The best shape of cluster for the Hubbard model with exchange on the pyrochlore lattice at n = 1

Spin-½ electrons move on an infinite three-dimensional lattice with sites A, B, C and D in each cell. Each cell's bonds, with the far end's cell offset in brackets, are A–B, A–C, A–D, B–C, B–D, C–D, B–A(1,0,0), C–A(0,1,0), D–A(0,0,1), B–D(1,0,−1), B–C(1,−1,0), C–D(0,1,−1). Each site has six bonds.

  H = Σ_bonds [−t T_ij + J S_i·S_j] + Σ_sites U d_i,

with T_ij = Σ_σ (c†_iσ c_jσ + h.c.), n_i = n_i↑ + n_i↓, d_i = n_i↑ n_i↓ and S_i the spin at i. Here t = 1, J = −1 and U = 6. There is n = 1 electron per site, and e is the ground-state energy per site.

Which of these clusters of six sites gives the highest lower bound on e? Sites are named by position, so B100 is site B of cell (1,0,0).
  (a) A001 B001 B010 D010 C100 D100
  (b) A001 B001 C001 B010 D010 C100
  (c) A001 B001 C001 B010 D010 D100
  (d) B001 C001 B010 D010 C100 D100
  (e) A001 B001 C001 B010 D010 A011
  (f) A001 B001 C001 A010 B010 D010
  (g) A000 B000 C000 D000 A001 B001
  (h) A000 B000 C000 D000 A001 A010
  (i) A001 B001 C001 D001 D010 A011

Bounds are rounded outwards (lower ones down, upper ones up), and a tiny safety margin can shift even round values. Gaps come from the printed numbers.

Averaging a ground state over the lattice's symmetries keeps its energy and gives equivalent terms equal means. All sites are equivalent. So if a cluster operator h has the same total coefficient, for each type of term, as one cell of H − μ Σ n_i, then 4e − 4μ = ⟨h⟩, which is at least the lowest level λ of h over all sectors of particle number and Sᶻ. Each bound has its own best μ, and a cluster's means refer to a mixture of the lowest states of h with the right density. A cell has twelve bonds, so with the sites numbered as listed, equal weights are:
cluster | bonds | shape | weight of a bond | of a site
(a) | 12 26 34 35 56 | path | 12/5 | 2/3
(b) | 12 13 23 35 45 46 | triangle, three dangling sites | 2 | 2/3
(c) | 12 13 23 26 35 45 | triangle, three dangling sites | 2 | 2/3
(d) | 12 16 24 34 35 56 | 6-ring | 2 | 2/3
(e) | 12 13 23 35 36 45 56 | two triangles, one dangling site | 12/7 | 2/3
(f) | 12 13 23 36 45 46 56 | two triangles | 12/7 | 2/3
(g) | 12 13 14 23 24 34 45 56 | four triangles, two dangling sites | 3/2 | 2/3
(h) | 12 13 14 23 24 34 36 45 | four triangles, two dangling sites | 3/2 | 2/3
(i) | 12 13 14 23 24 34 35 36 56 | five triangles | 4/3 | 2/3

Upper bounds come from trial states. Uncorrelated sites, filled at random so as to minimize just the on-site terms, have energy 0. A Hartree–Fock state (local spins up to 0.50, a net spin of 0.50 per site) gives e ≤ −0.7499. Separate rods holding 17/24 of the bonds, in matrix-product states of bond dimension 1, give e ≤ −0.5312. A gap is the distance from a lower bound to −0.7499, relative to the energy 0.7499 gained over the uncorrelated sites.

Each bound is at its best μ. N lists the particle numbers in one optimal mixture, with uncertified probabilities.
cluster | equal weights | optimized weights | gap | N | seconds
(a) | −2.1942 | −2.0681 | 176% | 6 | 0.4
(b) | −1.8415 | −1.5149 | 102% | 5 (0.28), 6 (0.44), 7 (0.28) | 0.8
(c) | −1.8048 | −1.4947 | 99% | 6 | 2
(d) | −2.0678 | −2.0678 | 176% | 6 | 0.2
(e) | −1.5926 | −1.4019 | 87% | 5 (0.499), 7 (0.499), others (0.002) | 0.9
(f) | −1.5135 | −1.4824 | 98% | 6 | 0.4
(g) | −1.2480 | −1.0308 | 37% | 4 (0.134), 5 (0.232), 6 (0.133), 7 (0.501) | 0.8
(h) | −1.2396 | −1.0281 | 37% | 4 (0.22), 5 (0.07), 6 (0.20), 7 (0.51) | 0.6
(i) | −1.2068 | −1.0089 | 35% | 4 (0.11), 5 (0.21), 6 (0.26), 7 (0.42) | 0.5

Cluster (i) is best either way. Here a cluster with more bonds always gives the better optimized bound. Reweighting helps (b) most, by 0.3266.

The weights of (a), at μ = 3.33, round to
  h = −2.02(T_12 + T_34)/2 − 6(T_26 + T_35)/2 − 3.98 T_56 − 2.08(S_1·S_2 + S_3·S_4)/2 − 5.98(S_2·S_6 + S_3·S_5)/2 − 3.94 S_5·S_6 + 1.06(d_1 + d_4)/2 + 8.08(d_2 + d_3)/2 + 14.86(d_5 + d_6)/2 − 0.97(n_1 + n_4)/2 − 4.48(n_2 + n_3)/2 − 7.87(n_5 + n_6)/2.
With 0, 1, 2, … electrons the lowest levels are about 0.00, −9.23, −15.18, −18.38, −20.35, −21.12, −21.592, −21.557, −21.23, −19.70, −16.94, −11.43, −2.64. The proved minimum gives e ≥ [−21.5923 + 3.33 × 4]/4 ≥ −2.0681.

The weights of (h), at μ = 2.76, round to
  h = −1.8 T_12 − 7.63(T_13 + T_14 + T_23 + T_24)/4 − 2.01 T_34 − 0.56(T_36 + T_45)/2 − 1.56 S_1·S_2 − 7.41(S_1·S_3 + S_1·S_4 + S_2·S_3 + S_2·S_4)/4 − 2.09 S_3·S_4 − 0.94(S_3·S_6 + S_4·S_5)/2 + 11.26(d_1 + d_2)/2 + 12.34(d_3 + d_4)/2 + 0.4(d_5 + d_6)/2 − 5.08(n_1 + n_2)/2 − 5.7(n_3 + n_4)/2 − 0.26(n_5 + n_6)/2.
The levels are about 0.00, −8.43, −14.55, −14.87, −15.149, −15.150, −15.153, −15.154, −15.02, −14.82, −9.04, −3.42, 1.92. The proved minimum gives e ≥ [−15.1536 + 2.76 × 4]/4 = −1.0284. A separate certificate, not shown, has less rounded coefficients, and its own minimum over all particle numbers gives −1.0281.

For (i), at μ = 2.88, h is the sum over rows of the coefficient times the average of the operators.
operators | equal share | mean at equal shares (uncertified) | optimized coefficient, rounded
T_ij, total −12:
  T_12, T_14, T_24 | 1/3 | 0.37 | −5.01
  T_13, T_23, T_34 | 1/3 | 0.80 | −5.6
  T_35, T_36 | 2/9 | 0.89 | −1.31
  T_56 | 1/9 | 1.50 | −0.08
d_i, total 24:
  d_1, d_2, d_4 | 1/2 | 0.21 | 15.67
  d_3 | 1/6 | 0.15 | 7.66
  d_5, d_6 | 1/3 | 0.09 | 0.67
S_i·S_j, total −12:
  S_1·S_2, S_1·S_4, S_2·S_4 | 1/3 | 0.14 | −4.19
  S_1·S_3, S_2·S_3, S_3·S_4 | 1/3 | −0.07 | −5.73
  S_3·S_5, S_3·S_6 | 2/9 | −0.08 | −2.32
  S_5·S_6 | 1/9 | −0.33 | 0.24
n_i, total −11.52:
  n_1, n_2, n_4 | 1/2 | 1.18 | −7.18
  n_3 | 1/6 | 0.83 | −3.93
  n_5, n_6 | 1/3 | 0.81 | −0.41
The levels are about 0.00, −8.23, −14.17, −15.21, −15.548, −15.561, −15.565, −15.559, −15.32, −14.87, −9.58, −4.64, 0.96. The proved minimum gives e ≥ [−15.5651 + 2.88 × 4]/4 ≥ −1.0113. A separate certificate with less rounded coefficients gives −1.0089. Equal weights let ⟨T_56⟩ exceed ⟨T_12⟩ by 1.13, and the optimum brings both to about 0.62.

The gap 0.2590 of (i) splits among the terms of H by the difference of their uncertified means:
term | coefficient per site | mean in the bound | in the best trial state | part of the gap
T_ij | −3 | 0.6221 | 0.0000 | 1.866
d_i | 6 | 0.1457 | 0.0000 | −0.874
S_i·S_j | −3 | 0.0056 | 0.2500 | −0.733

Two shapes can share H, each adding its own λ. Pairing (i) with (a), (b), (c), (d), (e), (f), (g) or (h) gains nothing at this precision.

Result: −1.0089 ≤ e ≤ −0.7499, a gap of 35%. The lower bound comes from the separate certificate for cluster (i).

With U and J set to zero, the optimized bounds become (a) −4.0001, (b) −3.0001, (c) −3.0001, (d) −4.0001, (e) −3.0001, (f) −2.9343, (g) −2.0001, (h) −2.0001 and (i) −2.0001, so now (g), (h) and (i) tie for best.